Smearing bounds for an electron gas in four bands

Point charges Z fill space on a rigid background of charge density −3/(4πr_s³), with Coulomb forces, in Hartree units. We bound the ground-state energy per particle, ε, at r_s = 0.15, 1.5, 15 and 30.

Species | Fixed share | Z | Mass | Statistics
A | 0.3 | 1 | 1 | Fermi, six flavours
B | 0.2 | 1 | 2 | Fermi, two flavours
C | 0.4 | 1 | 3 | Fermi, two flavours
D | 0.1 | 1 | 5 | Fermi, two flavours

Bounds are rounded outwards (lower ones down, upper ones up), and each species' trial energy is rounded up. Gaps come from the printed numbers.

Following Lieb and Narnhofer, smear each charge over a radius R, with a share Q(y) of it within yR. By Newton's theorem that lowers the repulsion, and with the self-energies Z²α/R added the electrostatic energy is positive. Here α = (1 + ∫₀¹Q²/y² dy)/2. The background costs ZβR²/(2r_s³) more, with β = ∫₀¹y² dQ. The best R = r_s∛(Zα/β) bounds the potential energy by −cZ^(5/3)/r_s, where c = (3/2)∛(α²β).

(a) The density ∝ (1 + 3y²) has Q = (5/14)y³ + (9/14)y⁵, so Q²/y² = (25/196)y⁴ + (45/98)y⁶ + (81/196)y⁸. Then 2α = 1 + 5/196 + 45/686 + 9/196 = 390/343, and β = 3/14 + 45/98 = 33/49. So ∛(α/β) = 0.9451 and c ≤ 0.9024.

(b) The density ∝ (1 − y)³/y has Q = 10y² − 20y³ + 15y⁴ − 4y⁵, so Q²/y² = 100y² − 400y³ + 700y⁴ − 680y⁵ + 385y⁶ − 120y⁷ + 16y⁸. Then 2α = 1 + 100/3 − 100 + 140 − 340/3 + 55 − 15 + 16/9 = 25/9, and β = 5 − 12 + 10 − 20/7 = 1/7. So ∛(α/β) = 2.134 and c ≤ 0.9762.

(c) The density ∝ (1 + 3y)(1 − y)/y² has Q = y + y² − y³, so Q²/y² = 1 + 2y − y² − 2y³ + y⁴. Then 2α = 1 + 1 + 1 − 1/3 − 1/2 + 1/5 = 71/30, and β = 1/3 + 1/2 − 3/5 = 7/30. So ∛(α/β) = 1.718 and c ≤ 1.0332.

The uniform ball has α = β = 3/5 and c = 9/10, the best of these. Ideal Fermi seas bound the kinetic energy by (0.3 × 0.23805 + 0.2 × 0.18894 + 0.4 × 0.19995 + 0.1 × 0.047611)/r_s² = 0.19394/r_s². From above, fermions take the best of a Fermi sea, a polarized one and a polarized determinant of Gaussians on a bcc lattice. The species are either mixed but independent, or apart in neutral domains, and the table has each one's energy per particle.

r_s | 0.15 | 1.5 | 15 | 30
ε ≥, (a) | 2.603 | −0.5155 | −0.05930 | −0.02987
ε ≥, (b) | 2.111 | −0.5647 | −0.06422 | −0.03233
ε ≥, (c) | 1.731 | −0.6027 | −0.06802 | −0.03423
ε ≥, uniform balls | 2.619 | −0.5139 | −0.05914 | −0.02979
A mixed | 9.163 (sea) | −0.0359 (sea) | −0.02588 (crystal) | −0.01499 (crystal)
B mixed | 6.612 (sea) | −0.0946 (sea) | −0.02673 (crystal) | −0.01457 (crystal)
C mixed | 6.637 (sea) | −0.1424 (polarized) | −0.03457 (crystal) | −0.01866 (crystal)
D mixed | 0.699 (sea) | −0.1624 (crystal) | −0.02406 (crystal) | −0.01256 (crystal)
ε ≤, mixed | 6.796 | −0.1028 | −0.02934 | −0.01613
A apart | 21.492 (sea) | 0.0244 (sea) | −0.03405 (crystal) | −0.02074 (crystal)
B apart | 21.501 (sea) | −0.0598 (sea) | −0.04149 (crystal) | −0.02340 (crystal)
C apart | 13.316 (sea) | −0.1417 (sea) | −0.04482 (crystal) | −0.02459 (crystal)
D apart | 6.768 (sea) | −0.2309 (crystal) | −0.04814 (crystal) | −0.02577 (crystal)
ε ≤, apart | 16.751 | −0.0844 | −0.04125 | −0.02331
best gap/(0.9/r_s) | 70% | 69% | 30% | 22%

With each species in its own neutral domain, the kinetic bound becomes 0.43928/r_s², so ε ≥ 13.523 at r_s = 0.15. That exceeds the upper bound, so there they don't separate in that way.